Free energy of a lattice gas with plaquette interactions

Each site of the infinite square lattice is empty (0) or occupied (1). Every 2×2 block has Boltzmann weight 2 with one particle; 1 with just a diagonal pair, three particles or four particles; and is otherwise forbidden. Bound κ = lim Z^(1/N), where Z sums these weights on a rectangle of N sites with free boundaries. The free energy per site is −kT ln κ.

Bounds are rounded outwards (lower ones down, upper ones up), and the gaps between them come from the printed numbers.

Let λₙ and μₙ be the growth factors of Z per row on an open strip and on a cylinder, with rows of n sites. Building Z column by column instead uses a matrix S that is symmetric, because the weights are mirror symmetric. Rayleigh's principle for S, with half of a strip as trial vector, gives κ^(n−m) ≥ λₙ/λₘ for odd m < n, and tr Sⁿ gives κⁿ ≤ μₙ for even n (Calkin–Wilf).

Each growth factor is the top eigenvalue of a transfer matrix T. Rows equivalent under spatial symmetry form one class. Entry (i, j) sums the weights of all rows of class j that can follow one of class i. Rows that are forbidden, or that nothing can follow, are left out.

Strip of 1, on 0, 1: T = [1 1; 1 1], so λ₁ = 2.
Strip of 2, on 00, 01, 11: T = [0 4 0; 2 1 1; 0 2 1] has the characteristic factor x³ − 2x² − 9x + 8, so λ₂ ≈ 3.8108.
Cylinder of 2, joined both ways round, on 00, 01, 11: T = [0 8 0; 4 1 1; 0 2 1] has the characteristic factor x³ − 2x² − 33x + 32, so μ₂ ≈ 6.3840.
Strip of 3, on 000, 001, 010, 011, 101, 111: T = [0 0 4 0 4 0; 0 4 2 2 0 0; 4 4 0 0 1 1; 0 2 0 1 1 1; 4 0 1 2 0 1; 0 0 1 2 1 1] maps (53, 44, 59, 23, 44, 22) to (412, 340, 454, 177, 339, 171), so 454/59 ≤ λ₃ ≤ 412/53. Numerically, λ₃ ≈ 7.7246.
Cylinder of 3, on 001, 011, 111: T = [8 0 0; 0 2 1; 0 3 1], so μ₃ = 8.
Strip of 4, on 0000, 0001, 0010, 0011, 0101, 0110, 0111, 1001, 1011, 1111: T = [0 0 0 0 16 0 0 0 0 0; 0 0 8 0 4 0 0 0 4 0; 0 8 4 0 2 0 2 4 0 0; 0 0 0 0 2 2 2 4 0 0; 8 4 2 2 1 0 1 0 1 1; 0 0 0 4 0 0 0 0 2 1; 0 0 2 2 1 0 1 0 2 1; 0 0 8 8 0 0 0 0 0 0; 0 4 0 0 1 1 2 0 1 1; 0 0 0 0 2 1 2 0 2 1] maps (49, 41, 49, 17, 49, 7, 15, 33, 17, 11) to (784, 656, 784, 274, 780, 113, 241, 528, 278, 180), so 780/49 ≤ λ₄ ≤ 180/11. Numerically, λ₄ ≈ 15.998.
Cylinder of 4, on 0000, 0001, 0011, 0101, 0111, 1111: T = [0 0 0 32 0 0; 0 16 0 4 4 0; 0 0 8 0 0 0; 16 8 0 1 2 1; 0 4 0 1 3 1; 0 0 0 2 4 1] has the characteristic factor x⁵ − 21x⁴ − 481x³ + 10353x² − 24096x − 16384, so μ₄ ≈ 25.399.
Cylinder of 6, on 000000, 000001, 000011, 000101, 000111, 001001, 001011, 001111, 010101, 010111, 011011, 011111, 111111: T = [0 0 0 0 0 0 0 0 128 0 0 0 0; 0 0 0 64 0 0 0 0 16 16 0 0 0; 0 0 0 0 0 0 32 0 0 0 0 0 0; 0 64 0 16 0 16 0 0 4 8 0 4 0; 0 0 0 0 0 16 0 0 4 8 4 4 0; 0 0 0 32 32 32 0 0 0 0 0 0 0; 0 0 16 0 0 0 12 8 0 0 0 0 0; 0 0 0 0 0 0 16 8 0 0 0 0 0; 64 48 0 12 12 0 0 0 1 3 0 3 1; 0 16 0 8 8 0 0 0 1 3 1 4 1; 0 0 0 0 8 0 0 0 0 2 2 4 1; 0 0 0 4 4 0 0 0 1 4 2 5 1; 0 0 0 0 0 0 0 0 2 6 3 6 1], so μ₆ ≈ 104.75.

Each eigenvalue lies between a Rayleigh quotient and the largest ratio (Tv)ᵢ/vᵢ of a positive vector (Collatz–Wielandt), and what follows uses those enclosures unrounded, or the exact values. The table skips some odd n, takes the best m, and gives the least gap so far in ln κ over the estimated entropy, Δ ≈ 0.16 per site.
n | m | κ ≥ | κ ≤ | gap/Δ | time
2 | 1 | 1.9054 | 2.5267 | 176% | <0.01 s
3 | 1 | 1.9652 | – | 157% | <0.01 s
4 | 3 | 2.0711 | 2.2450 | 50% | <0.01 s
5 | 3 | 2.0855 | – | 46% | <0.01 s
6 | 5 | 2.1003 | 2.1712 | 21% | <0.01 s
8 | 7 | 2.1049 | 2.1392 | 10% | <0.01 s
10 | 7 | 2.1067 | 2.1231 | 4.8% | 0.01 s
12 | 9 | 2.1072 | 2.1151 | 2.3% | 0.04 s
14 | 9 | 2.1074 | 2.1113 | 1.2% | 0.2 s
15 | 13 | 2.1076 | – | 1.1% | 0.2 s
16 | 11 | 2.1075 | 2.1095 | 0.56% | 1 s

Parity matters here: μ₃^(1/3) = 2.000 is below κ.

Altogether 2.1076 ≤ κ ≤ 2.1095, so 0.74554 ≤ ln κ ≤ 0.74646. With all weights raised to the powers 1 ∓ 0.1, μ₁₆ gives κ ≤ 1.9963 and κ ≤ 2.2354. As ln κ is convex in that power, chords to κ ≥ 2.1076 bound its slope, the mean log weight per site: 0.542 ≤ ⟨ln w⟩ ≤ 0.589. So the entropy has 0.156 ≤ ln κ − ⟨ln w⟩ ≤ 0.205.